Anticommuting sets for seven Pauli strings on two qubits

Each site has a spin ½ with Pauli matrices X, Y, Z, and a string is a product of these. Enclose the lowest eigenvalue E₀ of
  (a) H = −Z₁ + X₁X₂ − 2Y₁X₂ + X₁Z₂ + Z₁Z₂ − Z₁Y₂ − Y₁Y₂
  (b) H = −3Z₁ − X₁X₂ − 2Y₁X₂ − 4X₁Z₂ + Z₁Z₂ + 2Z₁Y₂ − Y₁Y₂
  (c) H = 4Z₁ + 3X₁X₂ − 3Y₁X₂ − 3X₁Z₂ + 4Z₁Z₂ + Z₁Y₂ + 3Y₁Y₂

Bounds are rounded outwards (lower ones down, upper ones up). Percentages come from the rounded numbers as printed.

(a) Giving each term its own lowest eigenvalue, E₀ ≥ −8. These terms anticommute:
  Z₁ with X₁X₂, Y₁X₂, X₁Z₂, Y₁Y₂
  X₁X₂ with Y₁X₂, X₁Z₂
  Y₁X₂ with Y₁Y₂
  X₁Z₂ with Z₁Z₂
  Z₁Z₂ with Z₁Y₂
  Z₁Y₂ with Y₁Y₂
A sum Σ aP of mutually anticommuting strings squares to Σ a², so it is at least −√(Σ a²). Splitting the terms into such groups,
  −Z₁ + X₁X₂ − 2Y₁X₂ ≥ −√(1 + 1 + 4) = −√6
  X₁Z₂ + Z₁Z₂ ≥ −√(1 + 1) = −√2
  −Z₁Y₂ − Y₁Y₂ ≥ −√(1 + 1) = −√2
and E₀ ≥ −2√2 − √6 ≥ −5.2780.

Putting a = ⟨P⟩ gives Σ⟨P⟩² ≤ 1 on any such set. These inequalities can be added with weights, even where the sets overlap. The weighted sets
  2 × {Z₁, X₁X₂, Y₁X₂}
  2 × {Z₁, X₁X₂, X₁Z₂}
  1 × {X₁Z₂, Z₁Z₂}
  3 × {Z₁Z₂, Z₁Y₂}
  4 × {Z₁, Y₁X₂, Y₁Y₂}
add up to 8⟨Z₁⟩² + 4⟨X₁X₂⟩² + 6⟨Y₁X₂⟩² + 3⟨X₁Z₂⟩² + 4⟨Z₁Z₂⟩² + 3⟨Z₁Y₂⟩² + 4⟨Y₁Y₂⟩² ≤ 12. By Cauchy–Schwarz, with each squared coupling divided by its coefficient in that sum,
  ⟨H⟩² ≤ 12·(1/8 + 1/4 + 4/6 + 1/3 + 1/4 + 1/3 + 1/4) = 53/2,
so E₀ ≥ −√106/2 ≥ −5.1479.

For an upper bound, take the state (unnormalized, with Z = 1 on ↑):
  (1 + 4i)|↑↑⟩ − 6|↑↓⟩ − 4i|↓↑⟩ + (−3 − i)|↓↓⟩ on sites 1 and 2, with ⟨Z₁⟩ = 27/79, ⟨X₁X₂⟩ = −14/79, ⟨X₁Z₂⟩ = −68/79, ⟨Y₁X₂⟩ = 70/79, ⟨Y₁Y₂⟩ = 14/79, ⟨Z₁Y₂⟩ = 72/79, ⟨Z₁Z₂⟩ = −25/79
This gives ⟨H⟩ = −27/79 − 14/79 − 2·(70/79) − 68/79 − 25/79 − 72/79 − 14/79 = −360/79 ≤ −4.5569.

Hence −5.1479 ≤ E₀ ≤ −4.5569, a gap of 13% of the trial energy's depth below the spectrum's mean (at 0). Numerically (uncertified) E₀ ≈ −4.5599, so the lower bound has over 99% of the slack. In the numerical ground state the sets have Σ⟨P⟩² ≈ 0.94, 0.88, 0.87, 0.94, 0.94. Equality in the bound would need, among other things, ⟨X₁X₂⟩ ≈ −0.58, ⟨Y₁Y₂⟩ ≈ 0.58 and ⟨Z₁Z₂⟩ ≈ −0.58, where that state has −0.16, 0.16 and −0.33.

(b) Term by term, E₀ ≥ −14. Grouping the terms,
  −3Z₁ − X₁X₂ − 4X₁Z₂ ≥ −√(9 + 1 + 16) = −√26
  −2Y₁X₂ − Y₁Y₂ ≥ −√(4 + 1) = −√5
  Z₁Z₂ + 2Z₁Y₂ ≥ −√(1 + 4) = −√5
and E₀ ≥ −2√5 − √26 ≥ −9.5712.

The weighted sets
  2 × {Z₁, X₁X₂, X₁Z₂}
  1 × {Z₁Z₂, Z₁Y₂}
  1 × {Z₁, Y₁X₂, Y₁Y₂}
add up to 3⟨Z₁⟩² + 2⟨X₁X₂⟩² + ⟨Y₁X₂⟩² + 2⟨X₁Z₂⟩² + ⟨Z₁Z₂⟩² + ⟨Z₁Y₂⟩² + ⟨Y₁Y₂⟩² ≤ 4. By Cauchy–Schwarz,
  ⟨H⟩² ≤ 4·(9/3 + 1/2 + 4 + 16/2 + 1 + 4 + 1) = 86,
so E₀ ≥ −√86 ≥ −9.2737.

For an upper bound, take the state:
  (1 + 3i)|↑↑⟩ + 4|↑↓⟩ + (1 + 2i)|↓↑⟩ − 2|↓↓⟩ on sites 1 and 2, with ⟨Z₁⟩ = 17/35, ⟨X₁X₂⟩ = 4/35, ⟨X₁Z₂⟩ = 6/7, ⟨Y₁X₂⟩ = 4/5, ⟨Y₁Y₂⟩ = 12/35, ⟨Z₁Y₂⟩ = −32/35, ⟨Z₁Z₂⟩ = −1/5
This gives ⟨H⟩ = −3·(17/35) − 4/35 − 2·(4/5) − 4·(6/7) − 1/5 + 2·(−32/35) − 12/35 = −314/35 ≤ −8.9714.

Hence −9.2737 ≤ E₀ ≤ −8.9714, a gap of 3.4% of the trial energy's depth below the spectrum's mean (at 0). Numerically E₀ ≈ −9.0420, so the lower bound has 77% of the slack. In the ground state the sets have Σ⟨P⟩² ≈ 0.98, 0.94, 0.97. Equality in the bound would need, among other things, ⟨Z₁Z₂⟩ ≈ −0.43, ⟨Y₁Y₂⟩ ≈ 0.43 and ⟨Y₁X₂⟩ ≈ 0.86, where that state has −0.25, 0.26 and 0.84.

(c) Term by term, E₀ ≥ −21. Grouping the terms,
  4Z₁ + 3X₁X₂ − 3Y₁X₂ ≥ −√(16 + 9 + 9) = −√34
  −3X₁Z₂ + 4Z₁Z₂ ≥ −√(9 + 16) = −5
  Z₁Y₂ + 3Y₁Y₂ ≥ −√(1 + 9) = −√10
and E₀ ≥ −5 − √10 − √34 ≥ −13.9933.

The weighted sets
  2 × {Z₁, X₁X₂, Y₁X₂}
  4 × {Z₁, X₁X₂, X₁Z₂}
  4 × {X₁Z₂, Z₁Z₂}
  3 × {Z₁Z₂, Z₁Y₂}
  6 × {Z₁, Y₁X₂, Y₁Y₂}
add up to 12⟨Z₁⟩² + 6⟨X₁X₂⟩² + 8⟨Y₁X₂⟩² + 8⟨X₁Z₂⟩² + 7⟨Z₁Z₂⟩² + 3⟨Z₁Y₂⟩² + 6⟨Y₁Y₂⟩² ≤ 19. By Cauchy–Schwarz,
  ⟨H⟩² ≤ 19·(16/12 + 9/6 + 9/8 + 9/8 + 16/7 + 1/3 + 9/6) = 14687/84,
so E₀ ≥ −13.2230.

For an upper bound, take the state:
  |↑↑⟩ + (−3 − 2i)|↑↓⟩ + 6|↓↑⟩ + (1 + i)|↓↓⟩ on sites 1 and 2, with ⟨Z₁⟩ = −6/13, ⟨X₁X₂⟩ = −17/26, ⟨X₁Z₂⟩ = 11/26, ⟨Y₁X₂⟩ = 1/2, ⟨Y₁Y₂⟩ = −19/26, ⟨Z₁Y₂⟩ = −4/13, ⟨Z₁Z₂⟩ = −23/26
This gives ⟨H⟩ = 4·(−6/13) + 3·(−17/26) − 3·(1/2) − 3·(11/26) + 4·(−23/26) − 4/13 + 3·(−19/26) = −164/13 ≤ −12.6153.

Hence −13.2230 ≤ E₀ ≤ −12.6153, a gap of 4.8% of the trial energy's depth below the spectrum's mean (at 0). Numerically E₀ ≈ −12.6886, so the lower bound has 88% of the slack. In the ground state the sets have Σ⟨P⟩² ≈ 0.91, 0.87, 0.95, 0.90, 0.97. Equality in the bound would need, among other things, ⟨X₁Z₂⟩ ≈ 0.54, ⟨Y₁X₂⟩ ≈ 0.54 and ⟨X₁X₂⟩ ≈ −0.72, where that state has 0.43, 0.47 and −0.68.